Bounds on the lowest ²B₂ and ⁴A₂ levels of three electrons on charges 3/2, 3/2, 3/2, 3/2 and 1/2 (trigonal bipyramid, R = 1.5 bohr)

Three electrons move in the continuum around fixed point charges: X(1) and X(2) are the poles of a trigonal bipyramid with every edge R, and X(3), X(4) and X(5) go round its equator, where R = 1.5. In atomic units Ĥ = h₁ + h₂ + h₃ + 1/r₁₂ + 1/r₁₃ + 1/r₂₃, with h = −∇²/2 − (3/2)/r_X(1) − (3/2)/r_X(2) − (3/2)/r_X(3) − (3/2)/r_X(4) − (1/2)/r_X(5). Energies omit the Coulomb energy among the centres, 4·(3/4)/1.5 + 5·(9/4)/1.5 + (9/4)/2.449 ≈ 10.419. The point group is C2v, with X(1) at (0, 1.22, 0.13), X(3) at (0.75, 0, −0.30) and X(5) at (0, 0, 1.00) and the others placed by symmetry. In each of the sectors ²B₂ (transforming like y) and ⁴A₂ (transforming like xy), the levels are E₀ ≤ E₁ ≤ …, with each multiplet counted once. Enclose E₀.

Bounds are rounded outwards (lower ones and ρ down, upper ones up). Percentage gaps come from the printed numbers.

The simplest bound unites the centres. With the hydrogen-like g_A = −∇²/2 − 6.5/r_A, h = (3/13)g_X(1) + (3/13)g_X(2) + (3/13)g_X(3) + (3/13)g_X(4) + (1/13)g_X(5), so dropping the repulsion and filling each g's shells gives at least −47.53125 for doublets (1s² 2s) and −31.6875 for quartets (1s 2s 2p). The states of h below −0.98 are counted by the eigenvalues above 1 of its Birman–Schwinger kernel. Expanding that in 1425 Sturmians, with a bound on the rest, shows that eigenvalue number 30 is at most 0.979, so there are only 29: 12×a₁ + 7×b₂ + 7×b₁ + 3×a₂. Gaussian orbitals |i⟩ approximate those, and 3×b₂ + 3×a₁ + a₂ + 2×b₁ more allow for correlation. Bounds on their residuals prove h ≥ Σ eᵢ|i⟩⟨i| − 0.98(1 − P), where P projects on all 38. These are the main ones used below, with their radius about the centre of charge, their mean inverse distance from each kind of centre (which shows where they sit) and their e:

orbital | √⟨r²⟩ | ⟨1/r_X(1)⟩ | ⟨1/r_X(3)⟩ | ⟨1/r_X(5)⟩ | e
1a₁ | 1.03 | 0.83 | 1.13 | 0.81 | −4.996
1b₂ | 1.40 | 1.12 | 0.71 | 0.67 | −3.876
1b₁ | 1.26 | 0.64 | 1.24 | 0.65 | −3.692
2a₁ | 1.46 | 0.81 | 0.84 | 0.81 | −3.246
3a₁ | 1.6 | 0.84 | 0.67 | 0.83 | −2.817
2b₂ | 2.0 | 0.59 | 0.55 | 0.54 | −2.095
2b₁ | 2.1 | 0.49 | 0.61 | 0.60 | −2.030
3b₂ | 2.8 | 0.50 | 0.43 | 0.42 | −1.818

Without repulsion a configuration has its bare energy, the sum of its e. Bazley's projection restores part of the repulsion: by Cauchy–Schwarz, 1/r₁₂ is at least the operator that is (Q r₁₂ Q)⁻¹ on a set Q of orbital pairs and 0 elsewhere. One use of it is to split Ĥ into pairs, as half the sum of hᵢ + hⱼ + 2/rᵢⱼ. Each term is then above −7.739 (³B₂) as a triplet and −8.373 (¹A₁) as a singlet. That gives (3/4)(−7.739 − 8.373) ≥ −12.084 for doublets, which have on average 3/2 pairs of each kind, and (3/2)(−7.739) ≥ −11.609 for quartets, whose three pairs are all triplets. With the three projected repulsions kept together, a state with an electron outside P is only known to lie above the other two electrons' bound plus that electron's −0.98. That is a ceiling on the bounds, at −9.137 − 0.98 = −10.117 for doublets and −8.291 − 0.98 = −9.271 for quartets. With all pairs in Q, the sectors with the lowest bounds are:

sector | lowest configuration | bare | configurations | E₀ ≥
²B₂ | (1a₁)² 1b₂ | −4.996 − 4.996 − 3.876 = −13.868 | 4630 | −11.751
²B₁ | (1a₁)² 1b₁ | −4.996 − 4.996 − 3.692 = −13.684 | 4509 | −11.474
²A₁ | (1a₁)² 2a₁ | −4.996 − 4.996 − 3.246 = −13.238 | 4795 | −11.156
²A₂ | 1a₁ 1b₂ 1b₁ | −4.996 − 3.876 − 3.692 = −12.564 | 4344 | −10.644
⁴A₂ | 1a₁ 1b₂ 1b₁ | −4.996 − 3.876 − 3.692 = −12.564 | 2098 | −10.779
⁴B₂ | 1a₁ 1b₂ 2a₁ | −4.996 − 3.876 − 3.246 = −12.118 | 2130 | −10.421
⁴B₁ | 1a₁ 1b₁ 2a₁ | −4.996 − 3.692 − 3.246 = −11.934 | 2088 | −10.154
⁴A₁ | 1a₁ 2a₁ 3a₁ | −4.996 − 3.246 − 2.817 = −11.059 | 2120 | −9.479

The next bare energies in ²B₂ are 1a₁ 1b₂ 2a₁ at −12.118, (1a₁)² 2b₂ at −12.087 and (1a₁)² 3b₂ at −11.810. The next bare energies in ⁴A₂ are 1a₁ 1b₂ 2b₁ at −10.902, 1b₂ 1b₁ 2a₁ at −10.814 and 1a₁ 1b₁ 2b₂ at −10.783. With Q limited to pairs of the lowest orbitals (29 s in all), the ceiling and the first two levels' bounds are:

orbitals | ²B₂ ceiling | E₀ ≥ | E₁ ≥ | ⁴A₂ ceiling | E₀ ≥ | E₁ ≥
2 | −10.206 | −11.928 | −11.585 | −9.669 | −12.031 | −10.816
3 | −10.189 | −11.911 | −11.585 | −9.318 | −10.898 | −10.400
4 | −10.178 | −11.890 | −11.294 | −9.313 | −10.894 | −10.364
6 | −10.156 | −11.847 | −11.272 | −9.298 | −10.869 | −10.349
9 | −10.155 | −11.833 | −10.994 | −9.294 | −10.847 | −10.345
13 | −10.148 | −11.813 | −10.647 | −9.287 | −10.828 | −9.687
29 | −10.139 | −11.794 | −10.332 | −9.282 | −10.811 | −9.444
33 | −10.126 | −11.775 | −10.316 | −9.277 | −10.796 | −9.436
38 | −10.117 | −11.751 | −10.300 | −9.271 | −10.779 | −9.423

For a normalized ψ of K symmetrized correlated Gaussians, λ = ⟨Ĥ⟩ is an upper bound and r = (Ĥ − λ)ψ is the residual. If λ < ρ ≤ E₁, then (Ĥ − E₀)(Ĥ − ρ) ≥ 0, which gives Temple's E₀ ≥ λ − ‖r‖²/(ρ − λ). Even with half its kinetic energy, h is certified to stay above −6.2. So with T the electrons' kinetic energy and any s > 0, Ĥ + c ≥ (T + s)/2 for c = 18.6 + s/2. Dividing the product by Ĥ + c discounts the residual's short wavelengths, and gives the weighted bound E₀ ≥ λ − μ(ρ + c)/(ρ − λ) for a certified μ ≥ 2⟨r|(T + s)⁻¹|r⟩. Both norms are rounded up far enough to cover the rounding of λ.

²B₂ has ρ = −10.3, s = 5 and c = 21.1:

K | λ | ‖r‖² | μ | Temple's bound | weighted bound | seconds
2 | −11.416 | 5.67 | 0.323 | −16.50 | −14.542 | 0.1
4 | −11.592 | 4.48 | 0.136 | −15.06 | −12.729 | 0.3
8 | −11.641 | 3.46 | 0.0619 | −14.23 | −12.140 | 0.8
16 | −11.662 | 2.50 | 0.0307 | −13.50 | −11.906 | 2.5
32 | −11.6753 | 1.58 | 0.0103 | −12.83 | −11.7562 | 8.8
64 | −11.6790 | 0.837 | 0.00333 | −12.286 | −11.7051 | 31
128 | −11.68018 | 0.462 | 0.000931 | −12.015 | −11.68747 | 140

In the last row ρ − λ = 1.38018, so the weighted bound subtracts 0.000931·10.8/1.38018 ≤ 0.00729.

⁴A₂ has ρ = −9.423, s = 5 and c = 21.1:

K | λ | ‖r‖² | μ | Temple's bound | weighted bound | seconds
2 | −10.510 | 6.37 | 0.325 | −16.38 | −14.002 | 0.1
4 | −10.662 | 4.69 | 0.122 | −14.45 | −11.812 | 0.3
8 | −10.712 | 3.26 | 0.0501 | −13.25 | −11.166 | 0.8
16 | −10.730 | 2.12 | 0.0204 | −12.36 | −10.913 | 2.2
32 | −10.7400 | 1.40 | 0.00681 | −11.81 | −10.8004 | 8.6
64 | −10.7425 | 0.711 | 0.00196 | −11.282 | −10.7599 | 37
128 | −10.74331 | 0.404 | 0.000541 | −11.050 | −10.74810 | 130

In the last row ρ − λ = 1.32031, so the weighted bound subtracts 0.000541·11.677/1.32031 ≤ 0.00479.

Here are the lower bounds together. In brackets is each one's gap to the best upper bound, relative to the ionization energy (the ion's ground energy, from a separate trial function, less this level's upper bound: −9.100 + 11.680 = 2.580 for ²B₂) and the mean electron repulsion (1.732 for ⁴A₂).

method | ²B₂ | ⁴A₂
united centres | −47.532 (1390%) | −31.688 (1209%)
bare | −13.868 (85%) | −12.564 (105%)
pairs | −12.084 (16%) | −11.609 (50%)
Bazley, 38 orbitals | −11.751 (2.7%) | −10.779 (2.1%)
Temple | −12.015 (13%) | −11.050 (18%)
weighted | −11.68747 (0.28%) | −10.74810 (0.28%)
E₀ ∈ | [−11.68747, −11.68018] | [−10.74810, −10.74331]

⁴A₂ − ²B₂ is in [0.93208, 0.94416], and the first row whose bound on ⁴A₂ proves that order is "pairs". Adding at least 10.418 for the centres puts ²B₂ above −1.270, at least 2.105 above separated centres with one 1s electron on a charge 3/2, one 1s electron on another charge 3/2 and one 1s electron on another charge 3/2 (−9/8 − 9/8 − 9/8 = −3.375). Adding at least 10.418 for the centres puts ⁴A₂ above −0.331, at least 3.044 above separated centres with one 1s electron on a charge 3/2, one 1s electron on another charge 3/2 and one 1s electron on another charge 3/2. The lowest doublet is ²B₂, as the same methods give ²B₁ ≥ −11.474, ²A₁ ≥ −11.156 and ²A₂ ≥ −10.644. The lowest quartet is ⁴A₂, as the same methods give ⁴B₂ ≥ −10.421, ⁴B₁ ≥ −10.154 and ⁴A₁ ≥ −9.479. The last trial functions have these means, which are not bounds (Σ runs over the electrons or their pairs, and equivalent centres are averaged):

state | kinetic energy | r₁₂ | Σ1/rᵢⱼ | Σ1/r_X(1) | Σ1/r_X(3) | Σ1/r_X(5)
²B₂ | 4.055 | 1.81 | 2.023 | 2.743 | 2.807 | 2.215
⁴A₂ | 4.938 | 1.96 | 1.732 | 2.552 | 2.908 | 2.067